Raising a lower bound a few operators at a time: 3 electrons in 4 orbitals of V(OH)(CO)₄⁻

V(OH)(CO)₄⁻, trigonal bipyramidal at the metal. Bond lengths in Å: O2–H 0.96. We keep 3 electrons in 4 localized ROHF/6-31G orbitals of the doublet, and freeze the other 86. Filled in the mean field: 1 = σ(O2–H). Half filled: 2 = d(V). Empty: 3 = d′(V), 4 = σ*(O2–H).

Let a_p and b_p remove an up and a down electron from orbital p, and E_pq = a_p†a_q + b_p†b_q. Then H = Σ h_pq E_pq + ½ Σ (pq|rs) (E_pq E_rs − δ_qr E_ps) is defined by these rounded integrals, with h_pq = h_qp and (pq|rs) = (qp|rs) = (rs|pq). Any others are set to zero. That can drop small repulsion integrals, apart from their mean field, which we add to h. With that and the rounding, this H is only a model of the active space. Energies are in millihartree.
h11 = −1788, h22 = −691, h33 = −664, h44 = −696, h12 = −21, h14 = −116, h24 = 21
(11|11) = 807, (11|22) = 240, (11|33) = 257, (11|44) = 713, (22|22) = 586, (22|33) = 581, (22|44) = 228, (33|33) = 691, (33|44) = 242, (44|44) = 693
(12|12) = 5, (13|13) = 3, (14|14) = 189, (23|23) = 25, (24|24) = 4, (34|34) = 2
(11|12) = 37, (11|14) = 84, (11|24) = −13, (22|12) = −16, (22|14) = 31, (22|24) = 20, (33|12) = −14, (33|14) = 37, (33|24) = 20, (44|12) = 33, (44|14) = 31, (44|24) = −16
(12|14) = −4, (12|24) = −2, (13|34) = 2, (14|24) = 15

E₀ is the lowest energy of this finite-basis H for N↑ = 2 up and N↓ = 1 down electrons. Write u_p = a_p†a_p and d_p = b_p†b_p for the occupations. ⟨H⟩ is linear in the moments, the expectation values of normal-ordered products, which make up the reduced density matrices (RDMs). As H is real, we can take the state to be real, so that a product and its adjoint have the same moment. Minimizing ⟨H⟩ over all values of the moments that meet a chosen set of necessary conditions is a semidefinite program, and gives a lower bound (the variational 2-RDM method, or bootstrap).

The N-representability conditions that we impose are:
- Sum rules: ⟨(N↑ − 2)X⟩ = ⟨(N↓ − 1)X⟩ = 0, where X is 1, a_p†a_q or b_p†b_q.
- Box bounds: a product of occupations has a moment between 0 and 1, and any other moment is within ±0.5.
- ⟨A†A⟩ ≥ 0 for each single operator A that is a product of one or two creators or annihilators.
- The square O†O has ⟨O†O⟩ ≥ 0 for every real combination O of the operators in a chosen basis, so that their moment matrix ⟨A†B⟩ is positive semidefinite. It has a block for each way of changing N↑ and N↓: a†a (with b†b and 1), a†b, b†a, aa, ba, bb, a†a†, a†b†, b†b†, a, b, a† and b†. Complete blocks give the P (pair), Q (hole pair) and G (particle–hole) conditions.

This H is small enough to diagonalize, so we do that first. To make a trial state, we take the main kets of the exact lowest state, and optimize and round their amplitudes. This trial state, which we don't normalize, gives an upper bound. In its kets, pq creates the singlet pair a_p†b_q† + a_q†b_p†, pp creates a_p†b_p†, and a lone p creates a_p†.
ψ = 100|11 2⟩ − 9|44 2⟩ + |44 1⟩
Its energy is U ≈ −3002.476, and its correlation energy, counted from its first ket, is 17.5. The orbitals hold 1.98, 1.00, 0.00 and 0.02 electrons. By the gap we mean U minus the lower bound, and by a gain or loss a rise or fall of the lower bound. We also solve with complete blocks beforehand, and use that bound and E₀ to judge our progress and decide when to stop.

We start with an empty basis. The bound is then −4201.

At each step we look for single operators or small groups that would rule out the current minimizer, and shortlist them, mainly by cheap estimates that use ψ. We try each candidate by solving again, and keep the one that raises the bound most per operator. Those that we show or work through are picked afterwards: the winner, and a sample that favours large gains and violations. Choices are made before rounding, and ties or very near ties are broken arbitrarily. Gains, losses and computed bounds follow from the rounded gaps, so a very small gain or loss shows as zero. Moments, matrix entries, weights and other diagnostics are each rounded from unrounded values, so they can disagree in the last digits, or show as zero when small. Numbers are computed in floating point unless they are called proved. Proved bounds are rounded outwards, and the windows between them come from the printed numbers, as do percentages. By the minimizer we mean the optimal moments, taken near their analytic centre if they aren't unique.

In tables, O combines the new operators, and perhaps some already in the basis, so that its square has a negative average at the minimizer.

Steps 1 to 3, showing only what we keep:
step | gap | add | O | ⟨O†O⟩ | in ψ | gain
1 | 1199 | a1†b1†, a1†b4†, a4†b1† | a1†b1† + 0.8 a1†b4† + 0.8 a4†b1† | −3.8 | 0.01 | 379
2 | 820 | a4†b4† | a1†b4† − 0.5 a4†b4† | −0.50 | 0.25 | 170
3 | 650 | a2†b1† | a2†b1† − a4†b1† | −1.0 | <0.01 | 100

The dual solution is a certificate: it writes ⟨H⟩ as the bound plus nonnegative terms, such as weighted squares. A term's slack is its value in ψ, so the slacks add up to the gap and show where the bound, or ψ, falls short. In a tight certificate, an operator's square can therefore have a large weight only if the operator nearly annihilates ψ. A certificate's split into squares isn't unique, so squares that we quote in different places can come from different splits.

Step 4. The gap is 550. We try 22 candidates, and show 8.
The off-diagonal moments that lower the minimizer's energy most, relative to ψ, are ⟨b1†b4⟩ = 0.50 (0.00 in ψ; coefficient −232 in ⟨H⟩, counting every term with this moment), ⟨u1b1†b2⟩ = −0.5 (0.00 in ψ; coefficient 74 in ⟨H⟩), ⟨d3a1†a4⟩ = −0.5 (0.00 in ψ; coefficient 74 in ⟨H⟩) and ⟨u3b1†b4⟩ = −0.5 (0.00 in ψ; coefficient 74 in ⟨H⟩).
add | O | ⟨O†O⟩ | in ψ | gain
a2†a1, u4 | a2†a1 + u4 | −1.0 | 0.01 | 31
a2†a4, d4 | a2†a4 − d4 | −1.0 | 0.01 | 36
a1†b4, a2†b4 | a1†b4 − a2†b4 | −1.0 | 0.01 | 47
b2a1, b1a4, b4a4 | b2a1 − b1a4 + b4a4 | −3.0 | 0.01 | 20
b4a1, b4a2 | b4a1 + b4a2 | −1.0 | 0.01 | 47
a1†b2† | a1†b2† − a4†b1† | −1.0 | 0.01 | 77
a1†b2†, a2†b2†, a2†b4† | a1†b2† − a2†b2† − 0.7 a2†b4† | −3.4 | 0.01 | 157
a2†b2† | a2†b2† − a4†b1† | −1.0 | <0.01 | 57
We keep a1†b2†, which puts a pair into σ(O2–H) and d(V). Since a1†b2† puts an electron into the nearly full σ(O2–H), it nearly annihilates ψ, and its square averages to only 0.0080 there. The new certificate has a1†b2† in the square of a1†b2† + 0.48 a1†b1† − 0.27 a1†b4† + 0.13 a4†b4† + …, with weight 111, and its cross terms with a1†b2† supply all of the coefficient 30 of ⟨a1†b2†b4a4⟩ in ⟨H⟩.

Step 5. The gap is 473. We try 22 candidates, and show 11.
Terms with most slack, taking at most one from each block: 98(0.5 + ⟨u4b1†b2⟩) has 49; 94(0.5 + ⟨d4a1†a2⟩) has 47; 72(0.5 − ⟨d4a2†a4⟩) has 36.
(a) The minimizer has ⟨u4b1†b2⟩ = −0.5 (0.00 in ψ; coefficient 66 in ⟨H⟩), ⟨u4⟩ = 0.01, ⟨u4d1⟩ = 0 and ⟨u4d2⟩ = 0.01. For O = b1†a4 − b2†a4,
⟨O†O⟩ = [⟨u4⟩ − ⟨u4d1⟩] + [⟨u4⟩ − ⟨u4d2⟩] + 2⟨u4b1†b2⟩ = 0.01 + 0.00 − 1.00 = −0.99, against 0.02 in ψ.
Adding b1†a4 and b2†a4 would constrain ⟨u4b1†b2⟩, whose box-bound term has slack 49. They gain 48.
(b) The minimizer has ⟨d2a1†a2⟩ = 0.5 (0.00 in ψ; coefficient −32 in ⟨H⟩), ⟨a1†a2⟩ = −0.5 (0.00 in ψ; coefficient −42 in ⟨H⟩), ⟨u1⟩ = 0.99, ⟨u2⟩ = 0.99, ⟨d2⟩ = 0.01, ⟨u1d2⟩ = 0 and ⟨u2d2⟩ = 0. For O = a1†b2† − a2†b2†,
⟨O†O⟩ = [1 − ⟨u1⟩ − ⟨d2⟩ + ⟨u1d2⟩] + [1 − ⟨u2⟩ − ⟨d2⟩ + ⟨u2d2⟩] − 2[⟨d2a1†a2⟩ − ⟨a1†a2⟩] = 0.00 + 0.00 − 2.00 = −2.00, against 0.01 in ψ.
Adding a2†b2† would constrain ⟨a1†b1†b2a2⟩, ⟨a2†b2†b4a4⟩, ⟨d2a1†a2⟩, ⟨a1†b4†b2a2⟩ and 2 more, whose box-bound terms have slack 5 + 4 + 2 + 2 + 4 = 17. It gains 20.
(c) The minimizer has ⟨a1†b2†b4a2⟩ = 0.5 (0.00 in ψ; coefficient −4 in ⟨H⟩), ⟨d4⟩ = 0.01 and ⟨u2d4⟩ = 0.01. For O = a1†b2† − a2†b4†,
⟨O†O⟩ = [1 − ⟨u1⟩ − ⟨d2⟩ + ⟨u1d2⟩] + [1 − ⟨u2⟩ − ⟨d4⟩ + ⟨u2d4⟩] − 2⟨a1†b2†b4a2⟩ = 0.00 + 0.01 − 1.00 = −0.99, against 0.01 in ψ.
Adding a2†b4† would constrain ⟨d4a1†a2⟩, ⟨d4a2†a4⟩, ⟨a2†b4†b1a4⟩, ⟨a1†b1†b4a2⟩ and 3 more, whose box-bound terms have slack 47 + 36 + 15 + 4 + 6 = 108. It gains 37.
Gains from other candidates: a1†a2 and d4 → 46; a2†a1 and d4 → 46; u4 and b1†b2 → 48; a2†b1 and a2†b2 → 4; a2†b4 and a4†b4 → 36; a4†b2 and a4†b4 → 56; b1a4 and b2a4 → 49; a4†b2† → 24.
We keep a2†b4†, which puts a pair into d(V) and σ*(O2–H). The new certificate has a2†b4† in the square of a2†b4† − 0.44 a4†b4† + 0.24 a4†b1† + 0.22 a1†b4† + …, with weight 63, and its cross terms with a2†b4† supply all of the coefficient 30 of ⟨a2†b4†b1a4⟩ in ⟨H⟩.

Step 6. The gap is 436. We try 22 candidates, and show 10.
(a) The minimizer has ⟨u4b1†b2⟩ = −0.5 (0.00 in ψ; coefficient 66 in ⟨H⟩), ⟨u4d1⟩ = 0 and ⟨u4d2⟩ = 0.01. For O = b1a4 + b2a4,
⟨O†O⟩ = ⟨u4d1⟩ + ⟨u4d2⟩ + 2⟨u4b1†b2⟩ = 0.00 + 0.01 − 1.00 = −0.99, against 0 in ψ.
Adding b1a4 and b2a4 would constrain ⟨u4b1†b2⟩, whose box-bound term has slack 49. They gain 49.
(b) The minimizer has ⟨u4b2†b4⟩ = 0.5 (0.00 in ψ; coefficient −32 in ⟨H⟩), ⟨b2†b4⟩ = −0.50 (0.00 in ψ; coefficient 42 in ⟨H⟩), ⟨d2⟩ = 0.01, ⟨d4⟩ = 0.01 and ⟨u4d4⟩ = 0. For O = a4†b2 + a4†b4,
⟨O†O⟩ = [⟨d2⟩ − ⟨u4d2⟩] + [⟨d4⟩ − ⟨u4d4⟩] + 2[⟨b2†b4⟩ − ⟨u4b2†b4⟩] = 0.00 + 0.01 − 2.00 = −1.99, against 0 in ψ.
Adding a4†b2 and a4†b4 would constrain ⟨u4b2†b4⟩, whose box-bound term has slack 8. They gain 56.
(c) The minimizer has ⟨d2a1†a2⟩ = 0.5 (0.00 in ψ; coefficient −32 in ⟨H⟩), ⟨a1†a2⟩ = −0.5 (0.00 in ψ; coefficient −42 in ⟨H⟩), ⟨u1⟩ = 0.99, ⟨u2⟩ = 0.82, ⟨u1d2⟩ = 0 and ⟨u2d2⟩ = 0. For O = a1†b2† − 0.9 a2†b2†,
⟨O†O⟩ = [1 − ⟨u1⟩ − ⟨d2⟩ + ⟨u1d2⟩] + 0.81[1 − ⟨u2⟩ − ⟨d2⟩ + ⟨u2d2⟩] − 1.8[⟨d2a1†a2⟩ − ⟨a1†a2⟩] = 0.00 + 0.14 − 1.80 = −1.66, against 0.01 in ψ.
Adding a2†b2† would constrain ⟨u2b2†b4⟩, ⟨a1†a2⟩, ⟨a1†b1†b2a2⟩, ⟨a2†b2†b4a4⟩ and 3 more, whose box-bound terms have slack 28 + 16 + 5 + 4 + 6 = 59. It gains 43.
Gains from other candidates: a2†a1 and u4 → 30; u3, b1†b2 and b1†b4 → 64; u4 and b1†b2 → 48; b1†a4 and b2†a4 → 49; b1a4, b2a4 and b4a4 → 92; a4†b2† → 31; b1†b2† and b1†b4† → 56.
We keep a2†b2†, which puts a pair into d(V). The new certificate has a2†b2† in the square of a1†b2† + 0.41 a2†b4† − 0.26 a2†b2† − 0.2 a1†b1† + …, with weight 99, and its cross terms with a2†b2† supply all of the coefficient 10 of ⟨a1†b1†b2a2⟩ in ⟨H⟩.

Step 7. The gap is 393. We try 22 candidates, and show 7.
(a) The minimizer has ⟨b2†b4⟩ = −0.5 (0.00 in ψ; coefficient 42 in ⟨H⟩), ⟨u4b2†b4⟩ = 0.5 (0.00 in ψ; coefficient −32 in ⟨H⟩), ⟨d2⟩ = 0, ⟨d4⟩ = 0.01, ⟨u4d2⟩ = 0 and ⟨u4d4⟩ = 0. For O = a4†b2 + a4†b4,
⟨O†O⟩ = [⟨d2⟩ − ⟨u4d2⟩] + [⟨d4⟩ − ⟨u4d4⟩] + 2[⟨b2†b4⟩ − ⟨u4b2†b4⟩] = 0.00 + 0.01 − 2.00 = −1.99, against 0 in ψ.
Adding a4†b2 and a4†b4 would constrain ⟨u4b2†b4⟩ and ⟨b2†b4⟩, whose box-bound terms have slack 19 + 1 = 20. They gain 51.
(b) The minimizer has ⟨u4b1†b2⟩ = −0.5 (0.00 in ψ; coefficient 66 in ⟨H⟩), ⟨u4b1†b4⟩ = 0.5 (0.00 in ψ; coefficient 62 in ⟨H⟩) and ⟨u4d1⟩ = 0. For O = b1a4 + b2a4 − b4a4,
⟨O†O⟩ = ⟨u4d1⟩ + ⟨u4d2⟩ + ⟨u4d4⟩ + 2⟨u4b1†b2⟩ − 2⟨u4b1†b4⟩ − 2⟨u4b2†b4⟩ = 0.00 + 0.00 + 0.00 − 1.00 − 1.00 − 1.00 = −3.00, against 0.01 in ψ.
Adding b1a4, b2a4 and b4a4 would constrain ⟨u4b1†b2⟩, ⟨u4b2†b4⟩ and ⟨u4b1†b4⟩, whose box-bound terms have slack 47 + 19 + 6 = 72. They gain 89.
Gains from other candidates: u4 and b1†b2 → 46; b1†b2 and b1†b4 → 51; b1†b2, b1†b4 and b4†b2 → 53; a3†b3† → 12; a4†b2† → 29.
We keep b1a4, b2a4 and b4a4. Since b4a4 takes an electron from the nearly empty σ*(O2–H), it nearly annihilates ψ, and its square averages to only 0.0081 there. The new certificate has b4a4 in the square of b4a4 − 0.16 b2a4 − 0.03 b1a4, with weight 226.

Step 8. The gap is 304. We try 22 candidates, and show 12.
(a) The minimizer has ⟨b2†b4⟩ = −0.5 (0.00 in ψ; coefficient 42 in ⟨H⟩) and ⟨d2a1†a4⟩ = 0.5 (0.00 in ψ; coefficient 62 in ⟨H⟩). For A = a1†b2†, B = a1†b4† and C = a4†b2†,
⟨A†A⟩ = 1 − ⟨u1⟩ − ⟨d2⟩ + ⟨u1d2⟩ = 0.01
⟨A†B⟩ = −⟨b2†b4⟩ + ⟨u1b2†b4⟩ = 0.01, ⟨B†B⟩ = 1 − ⟨u1⟩ − ⟨d4⟩ + ⟨u1d4⟩ = 0.01
⟨A†C⟩ = −⟨a1†a4⟩ + ⟨d2a1†a4⟩ = 0.49, ⟨B†C⟩ = ⟨a1†b4†b2a4⟩ = −0.5, ⟨C†C⟩ = 1 − ⟨u4⟩ − ⟨d2⟩ + ⟨u4d2⟩ = 0.99
So O = A − B − 0.7C has ⟨O†O⟩ = −0.90, against 0.49 in ψ.
Adding a4†b2† would constrain ⟨b2†b4⟩, ⟨a1†b4†b2a4⟩, ⟨a1†b1†b2a4⟩, ⟨a2†b4†b2a4⟩ and 2 more, whose box-bound terms have slack 18 + 15 + 4 + 4 + 5 = 46. It gains 26.
(b) The minimizer has ⟨a2†b4†b2a4⟩ = −0.5 (0.00 in ψ; coefficient 8 in ⟨H⟩), ⟨a1†b4†b2a4⟩ = −0.5 (0.00 in ψ; coefficient 30 in ⟨H⟩), ⟨u2b2†b4⟩ = −0.5 (0.00 in ψ; coefficient 40 in ⟨H⟩), ⟨u1d4⟩ = 0, ⟨u2d2⟩ = 0, ⟨u2d4⟩ = 0.01, ⟨u4d2⟩ = 0.00, ⟨d4a1†a2⟩ = −0.28, ⟨d2a2†a4⟩ = −0.25 and ⟨a1†b4†b2a2⟩ = 0.04. For O = b4a2 + b2a4 + 0.7 b4a1 + 0.7 b2a2,
⟨O†O⟩ = ⟨u2d4⟩ + ⟨u4d2⟩ + 0.49⟨u1d4⟩ + 0.49⟨u2d2⟩ + 2⟨a2†b4†b2a4⟩ + 1.4⟨d4a1†a2⟩ + 1.4⟨u2b2†b4⟩ + 1.4⟨a1†b4†b2a4⟩ + 1.4⟨d2a2†a4⟩ + 0.98⟨a1†b4†b2a2⟩ = 0.01 (diagonal) − 3.10 (cross terms) = −3.09, against 0.01 in ψ.
Adding b4a1, b2a2 and b4a2 would constrain ⟨a1†b4†b2a4⟩, ⟨u2b2†b4⟩, ⟨d4a2†a4⟩ and ⟨a2†b4†b2a4⟩, whose box-bound terms have slack 15 + 10 + 8 + 4 = 37. They gain 94, and separately they gain 16, 1 and 25.
Gains from other candidates: a2†a1 and u4 → 29; b1†b2 and b1†b4 → 52; b1†b2, b1†b4 and b4†b2 → 54; b1†b2, b1†b4 and d4 → 84; a4a1 and a4a2 → 32; b1a1 → 7; b4a1 → 16; b1a2 → 3; a3†b3† → 13; b1†b2† and b1†b4† → 51.
We keep b4a1, b2a2 and b4a2. The new certificate has b4a2 in the square of b4a1 + 0.81 b4a2 − 0.74 b4a4 + 0.09 b2a4 + …, with weight 58, and its cross terms with b4a2 supply all of the coefficient 8 of ⟨a2†b4†b2a4⟩ in ⟨H⟩.

Step 9. The gap is 210.3. We try 22 candidates, and show 8.
Terms with most slack: 64(0.5 + ⟨u4a1†a2⟩) has 32; 54(0.5 + ⟨u3a2†a4⟩) has 27.
Off the diagonal, the energy is lowered most by ⟨d3a1†a4⟩ = −0.5 (0.00 in ψ; coefficient 74 in ⟨H⟩), ⟨u3a1†a4⟩ = −0.5 (0.00 in ψ; coefficient 70 in ⟨H⟩) and ⟨d3b1†b4⟩ = −0.5 (0.00 in ψ; coefficient 70 in ⟨H⟩).
add | O | ⟨O†O⟩ | in ψ | gain
a2†a1, u4 | a2†a1 + u4 | −1.0 | 0.01 | 30.0
a2†b2, a3†b3 | a2†b2 − a3†b3 | −1.0 | 0 | 24.9
a4a1, a4a2 | a4a1 + a4a2 | −1.0 | 0.01 | 32.0
b1a1 | b2a4 − 0.4 b1a1 | −0.24 | 0.16 | 5.1
b3a3 | b4a1 + b3a3 | −1.0 | <0.01 | 31.0
a1†a4†, a2†a4† | a1†a4† + a2†a4† | −1.0 | 0 | 30.9
a3†b3† | a1†b1† + a1†b4† + 0.7 a3†b3† | −0.91 | 0.50 | 11.9
a4†b2† | a1†b2† + 0.8 a2†b1† − 0.7 a4†b2† | −0.87 | 0.49 | 12.0
We keep b3a3, which takes a pair from d′(V).

Step 10. The gap is 179.3. We try 22 candidates, and show 12.
Slack in each block or other part of the certificate, leaving out any that rounds to zero: box bounds 175, ba 1, a†b† 3.
(a) The minimizer has ⟨d3b1†b2⟩ = 0.5 (0.00 in ψ; coefficient −28 in ⟨H⟩), ⟨d3b1†b4⟩ = −0.5 (0.00 in ψ; coefficient 70 in ⟨H⟩), ⟨d3b2†b4⟩ = −0.5 (0.00 in ψ; coefficient 40 in ⟨H⟩), ⟨d3⟩ = 0.00, ⟨d1d3⟩ = 0, ⟨d2d3⟩ = 0 and ⟨d3d4⟩ = 0. For O = b1†b3 + b2†b3 − b4†b3,
⟨O†O⟩ = [⟨d3⟩ − ⟨d1d3⟩] + [⟨d3⟩ − ⟨d2d3⟩] + [⟨d3⟩ − ⟨d3d4⟩] − 2⟨d3b1†b2⟩ + 2⟨d3b1†b4⟩ + 2⟨d3b2†b4⟩ = 0.00 + 0.00 + 0.00 − 1.00 − 1.00 − 1.00 = −3.00, against 0 in ψ.
Adding b1†b3, b2†b3 and b4†b3 would constrain ⟨d3b1†b2⟩, ⟨d3b2†b4⟩ and ⟨d3b1†b4⟩, whose box-bound terms have slack 16 + 15 + 1 = 32. They gain 62.5.
(b) The minimizer has ⟨d2a1†a4⟩ = 0.5 (0.00 in ψ; coefficient 62 in ⟨H⟩), ⟨u1d2⟩ = 0 and ⟨u4d2⟩ = 0.01. For O = b2a1 − b2a4,
⟨O†O⟩ = ⟨u1d2⟩ + ⟨u4d2⟩ − 2⟨d2a1†a4⟩ = 0.00 + 0.01 − 1.00 = −0.99, against 0 in ψ.
Adding b2a1 would constrain ⟨d2a1†a4⟩, whose box-bound term has slack 2. It gains 6.7.
(c) The minimizer has ⟨u4a1†a2⟩ = −0.5 (0.00 in ψ; coefficient 36 in ⟨H⟩), ⟨u1u4⟩ = 0 and ⟨u2u4⟩ = 0.00. For O = a4a1 + a4a2,
⟨O†O⟩ = ⟨u1u4⟩ + ⟨u2u4⟩ + 2⟨u4a1†a2⟩ = 0.00 + 0.00 − 1.00 = −1.00, against 0.01 in ψ.
Adding a4a1 and a4a2 would constrain ⟨u4a1†a2⟩, whose box-bound term has slack 32. They gain 32.0.
Gains from other candidates: a1†a3, a2†a3 and a4†a3 → 32.3; a1†a4 and a2†a4 → 31.3; b1†b2, b1†b4 and d4 → 60.8; b1†b3 and b2†b3 → 31.9; a2†b2 and a3†b3 → 24.9; a3a2 and a4a3 → 28.7; b1a2 → 2.4; a1†a4† and a2†a4† → 30.9; a4†b2† → 11.9.
We keep b1†b3, b2†b3 and b4†b3.

Step 11. The gap is 116.8. We try 22 candidates, and show 8.
Slack by part: box bounds 112, ba 2, a†b† 3.
Terms with most slack: 64(0.5 + ⟨u4a1†a2⟩) has 32; 54(0.5 + ⟨u3a2†a4⟩) has 27; 50(0.5 + ⟨a2†b3†b2a3⟩) has 25.
(a) The minimizer has ⟨u3a1†a2⟩ = 0.50 (0.00 in ψ; coefficient −28 in ⟨H⟩), ⟨u4a1†a2⟩ = −0.5 (0.00 in ψ; coefficient 36 in ⟨H⟩), ⟨u1⟩ = 0.99, ⟨u3⟩ = 0.01, ⟨u4⟩ = 0.01, ⟨u1u2⟩ = 0.99 and ⟨u3u4⟩ = 0.01. For O = a2†a1 − 0.7 u3 + 0.7 u4,
⟨O†O⟩ = [⟨u1⟩ − ⟨u1u2⟩] + 0.49⟨u3⟩ + 0.49⟨u4⟩ − 1.4⟨u3a1†a2⟩ + 1.4⟨u4a1†a2⟩ − 0.98⟨u3u4⟩ = 0.00 + 0.00 + 0.00 − 0.70 − 0.70 − 0.01 = −1.41, against less than 0.01 in ψ.
Adding a2†a1, u3 and u4 would constrain ⟨u4a1†a2⟩, whose box-bound term has slack 32. They gain 30.1, though none of them helps alone.
(b) The minimizer has ⟨a2†b3†b2a3⟩ = −0.5 (0.00 in ψ; coefficient 50 in ⟨H⟩), ⟨d2⟩ = 0.00, ⟨d3⟩ = 0.01, ⟨u2d2⟩ = 0.00 and ⟨u3d3⟩ = 0.01. For O = a2†b2 − a3†b3,
⟨O†O⟩ = [⟨d2⟩ − ⟨u2d2⟩] + [⟨d3⟩ − ⟨u3d3⟩] + 2⟨a2†b3†b2a3⟩ = 0.00 + 0.00 − 1.00 = −1.00, against 0 in ψ.
Adding a2†b2 and a3†b3 would constrain ⟨a2†b3†b2a3⟩, whose box-bound term has slack 25. They gain 24.9.
(c) The minimizer has ⟨u2u3⟩ = 0 and ⟨d2d3⟩ = 0. For O = a2†a3 + b2†b3,
⟨O†O⟩ = [⟨u3⟩ − ⟨u2u3⟩] + [⟨d3⟩ − ⟨d2d3⟩] + 2⟨a2†b3†b2a3⟩ = 0.01 + 0.01 − 1.00 = −0.98, against 0 in ψ.
Adding a2†a3 would constrain ⟨a2†b3†b2a3⟩, whose box-bound term has slack 25. It gains 23.8.
Gains from other candidates: a1†a3 → 4.9; a1†a3, a2†a3 and a4†a3 → 61.8; a4†a3 → 4.0; a4a1 and a4a2 → 32.0; b3a2 and b2a3 → 24.9.
We keep a2†a3, which moves an electron from d′(V) to d(V). The new certificate has a2†a3 in the square of b2†b3 + 0.24 a2†a3, with weight 104, and its cross terms with a2†a3 supply all of the coefficient 50 of ⟨a2†b3†b2a3⟩ in ⟨H⟩.

Step 12. The gap is 93.0. We try 22 candidates.
Off the diagonal, the energy is lowered most by ⟨d3a1†a4⟩ = −0.5 (0.00 in ψ; coefficient 74 in ⟨H⟩), ⟨u3a1†a4⟩ = −0.5 (0.00 in ψ; coefficient 70 in ⟨H⟩) and ⟨u3a2†a4⟩ = −0.5 (0.00 in ψ; coefficient 40 in ⟨H⟩).
As a check, we then solve for each operator not yet in block a†a, with these gains: the constant → 0.0; u1 → 0.0; a1†a2 → 0.0; a1†a3 → 31.7; a1†a4 → 0.0; a2†a1 → 0.0; u2 → 0.0; a2†a4 → 0.0; a3†a1 → 2.8; a3†a2 → 0.0; u3 → 0.0; a3†a4 → 0.0; a4†a1 → 0.0; a4†a2 → 0.0; a4†a3 → 4.5; u4 → 0.0; d1 → 0.0; b1†b2 → 0.0; b1†b4 → 0.0; b2†b1 → 0.0; d2 → 0.0; b2†b4 → 0.0; b3†b1 → 0.0; b3†b2 → 0.0; d3 → 0.0; b3†b4 → 0.0; b4†b1 → 0.0; b4†b2 → 0.0; d4 → 0.0.
And for each not yet in block ba: b1a1 → 9.8; b2a1 → 7.7; b3a1 → 0.0; b1a2 → 2.6; b3a2 → 0.0; b1a3 → 0.0; b2a3 → 0.0; b4a3 → 0.0; b3a4 → 0.0.
The best of these is also the best of our candidates. We keep a1†a3, which moves an electron from d′(V) to σ(O2–H). The new certificate has a1†a3 in the square of a1†a3 + 0.18 a2†a3 + 0.016 b1†b3 + …, with weight 182, and its cross terms with a1†a3 supply all of the coefficient 6 of ⟨a1†b3†b1a3⟩ in ⟨H⟩.

Step 13. The gap is 61.3. We try 22 candidates, and show 8.
Off the diagonal, the energy is lowered most by ⟨d3a1†a4⟩ = −0.50 (0.00 in ψ; coefficient 74 in ⟨H⟩), ⟨u3a1†a4⟩ = −0.5 (0.00 in ψ; coefficient 70 in ⟨H⟩), ⟨b2†b4⟩ = −0.50 (0.00 in ψ; coefficient 42 in ⟨H⟩) and ⟨u3a2†a4⟩ = −0.5 (0.00 in ψ; coefficient 40 in ⟨H⟩).
add | O | ⟨O†O⟩ | in ψ | gain
u3, b4†b2 | b4†b2 + 0.6 u3 | −0.42 | 0 | 4.8
a4†a3 | a4†a3 + b1†b3 + b4†b3 | −1.5 | 0 | 6.3
a1†b2, a4†b2 | a1†b2 + a4†b2 | −1.0 | 0 | 6.0
a3a1, a3a2, a4a3 | a4a3 − 0.8 a3a2 − 0.4 a3a1 | −1.0 | 0 | 34.0
a3a2, a4a3 | a3a2 − a4a3 | −1.0 | 0 | 28.9
b1a1 | b2a4 − 0.4 b1a1 | −0.24 | 0.16 | 12.9
b2a1 | b2a1 − b2a4 | −1.0 | 0 | 12.3
a4†b2† | a1†b2† + 0.9 a2†b1† − 0.7 a4†b2† | −0.88 | 0.49 | 12.9
We keep a3a2 and a4a3. The new certificate has a3a2 in the square of a3a2 − 0.12 a4a3, with weight 241.

Step 14. The gap is 32.4. We try 22 candidates, and show 11.
(a) The minimizer has ⟨u1u3⟩ = 0.49 (0.00 in ψ), ⟨a1†b1†b3a3⟩ = −0.5 (0.00 in ψ; coefficient 6 in ⟨H⟩), ⟨u3⟩ = 0.51, ⟨d1⟩ = 0.98 and ⟨d1d3⟩ = 0. For O = a1†a3 + 0.4 b3†b1,
⟨O†O⟩ = [⟨u3⟩ − ⟨u1u3⟩] + 0.16[⟨d1⟩ − ⟨d1d3⟩] + 0.8⟨a1†b1†b3a3⟩ = 0.02 + 0.16 − 0.40 = −0.22, against 0.16 in ψ.
Adding b3†b1 would constrain ⟨a1†b1†b3a3⟩, whose box-bound term has slack 3.0. It gains 2.9.
(b) The minimizer has ⟨d2a1†a4⟩ = 0.5 (0.00 in ψ; coefficient 62 in ⟨H⟩), ⟨u1d2⟩ = 0 and ⟨u4d2⟩ = 0.00. For O = b2a1 − b2a4,
⟨O†O⟩ = ⟨u1d2⟩ + ⟨u4d2⟩ − 2⟨d2a1†a4⟩ = 0.00 + 0.00 − 1.00 = −1.00, against 0 in ψ.
Adding b2a1 would constrain ⟨d2a1†a4⟩, whose box-bound term has slack 6.0. It gains 12.3.
(c) The minimizer has ⟨a1†b1†b2a4⟩ = 0.5 (0.00 in ψ; coefficient −8 in ⟨H⟩) and ⟨u1d1⟩ = 0.98. For O = b2a4 − 0.4 b1a1,
⟨O†O⟩ = ⟨u4d2⟩ + 0.16⟨u1d1⟩ − 0.8⟨a1†b1†b2a4⟩ = 0.00 + 0.16 − 0.40 = −0.24, against 0.16 in ψ.
Adding b1a1 would constrain ⟨a1†b1†b2a4⟩ and ⟨a1†b1†b3a3⟩, whose box-bound terms have slack 4.0 + 3.0 = 7.0. It gains 12.9.
Gains from other candidates: a1†a4 and d2 → 6.0; a3†a1 → 2.8; u3 and b4†b2 → 4.9; a4†a3 → 5.8; a3†b3 and a4†b4 → 2.0; a3a1 → 5.1; b2a3 and b4a3 → 5.0; a4†b2† → 12.7.
We keep b1a1, which takes a pair from σ(O2–H). To see why b4a4 and b1a1 go together, note that b4a4|44 2⟩ = b1a1|11 2⟩. These kets have amplitudes −9 and 100 in ψ, so they cancel in b4a4 + 0.09 b1a1. Its square averages to 0.00010 in ψ, against 0.0081 for b4a4 alone. The new certificate has b1a1 in the square of b4a4 + 0.11 b1a1 + 0.05 b2a2 − 0.04 b2a4 + …, with weight 950, and its cross terms with b1a1 supply 202 of the coefficient 378 of ⟨a1†b1†b4a4⟩ in ⟨H⟩.

Steps 15 to 17, showing only what we keep:
step | gap | add | O | ⟨O†O⟩ | in ψ | gain
15 | 19.53 | b2a1 | b2a1 − b2a4 | −1.0 | 0 | 9.47
16 | 10.06 | a4†a3 | a4†a3 + b1†b3 | −1.0 | 0 | 6.00
17 | 4.06 | b1a2 | b2a4 − 0.4 b1a2 | −0.24 | 0.16 | 3.71

With 26 operators added, the bound is −3002.830 and the gap is 0.354. We stop here, because little is left to gain in this way.

Gains from completing one block: a†a → 0.268; a†b → 0.166; b†a → 0.000; aa → 0.189; ba → 0.095; bb → 0.010; a†a† → 0.189; a†b† → 0.038; b†b† → 0.017.
Completing every block, which gives all of P, Q and G, would leave a gap of 0.080. Adding the T1 and T2 conditions as well, ⟨O†O + OO†⟩ ≥ 0 for every cubic O, would leave 0.080.

Call an orbital full if it holds over 1.5 electrons in ψ, empty if under 0.5, and otherwise half-full. This is what the bound loses when a whole class of operators is taken out of the basis, leaving aside the constant and any linear operators:
takes electrons from | puts them into | operators | loss
empty | full | 2 | 74.7
empty | half-full | 2 | 117.7
empty | empty | 2 | 39.0
empty, half-full | – | 3 | 168.4
empty, empty | – | 3 | 123.9
full, full | – | 1 | 11.09
full, half-full | – | 2 | 13.30
empty, full | – | 2 | 80.8
half-full, half-full | – | 1 | 25.70
– | full, full | 1 | 84.0
– | full, half-full | 2 | 117.2
– | empty, full | 2 | 99.7
– | half-full, half-full | 1 | 0.066
– | empty, half-full | 1 | 1.486
– | empty, empty | 1 | 3.58

The sum-of-squares certificate for the conditions that we chose, rounded to rational numbers and verified in exact arithmetic, proves E₀ ≥ −3002.831. These are some of its main squares:
weight | operator | slack
1041 | b4a4 + 0.09 b1a1 − 0.03 b4a2 − 0.03 b2a4 + … | 0.021
984 | a1†b1† + 0.09 a4†b4† + 0.05 a1†b2† + 0.05 a2†b1† + … | 0.029
599 | b1a4 + 0.12 b4a1 + 0.08 b2a4 + 0.03 b2a1 + … | 0.021
528 | b4a1 + 0.14 b4a2 + 0.05 b2a1 − 0.03 b2a2 + … | 0.012
376 | a1†b4† + 0.31 a4†b1† − 0.17 a1†b2† − 0.08 a2†b4† + … | 0.096
189 | a4†b1† − 0.17 a2†b1† + 0.08 a2†b4† + … | 0.003
Note that a1†b1†|44 2⟩ = a4†b4†|11 2⟩. These kets have amplitudes −9 and 100 in ψ, so they cancel in a1†b1† + 0.09 a4†b4†. Its square averages to 0 in ψ, against 0.0080 for a1†b1† alone.

With the trial state, we have proved −3002.831 ≤ E₀ ≤ −3002.476, a window of 0.355, or 2.0% of ψ's correlation energy. Our earlier diagonalization gave E₀ ≈ −3002.557, so the lower bound is off by 0.274 and the upper by 0.081.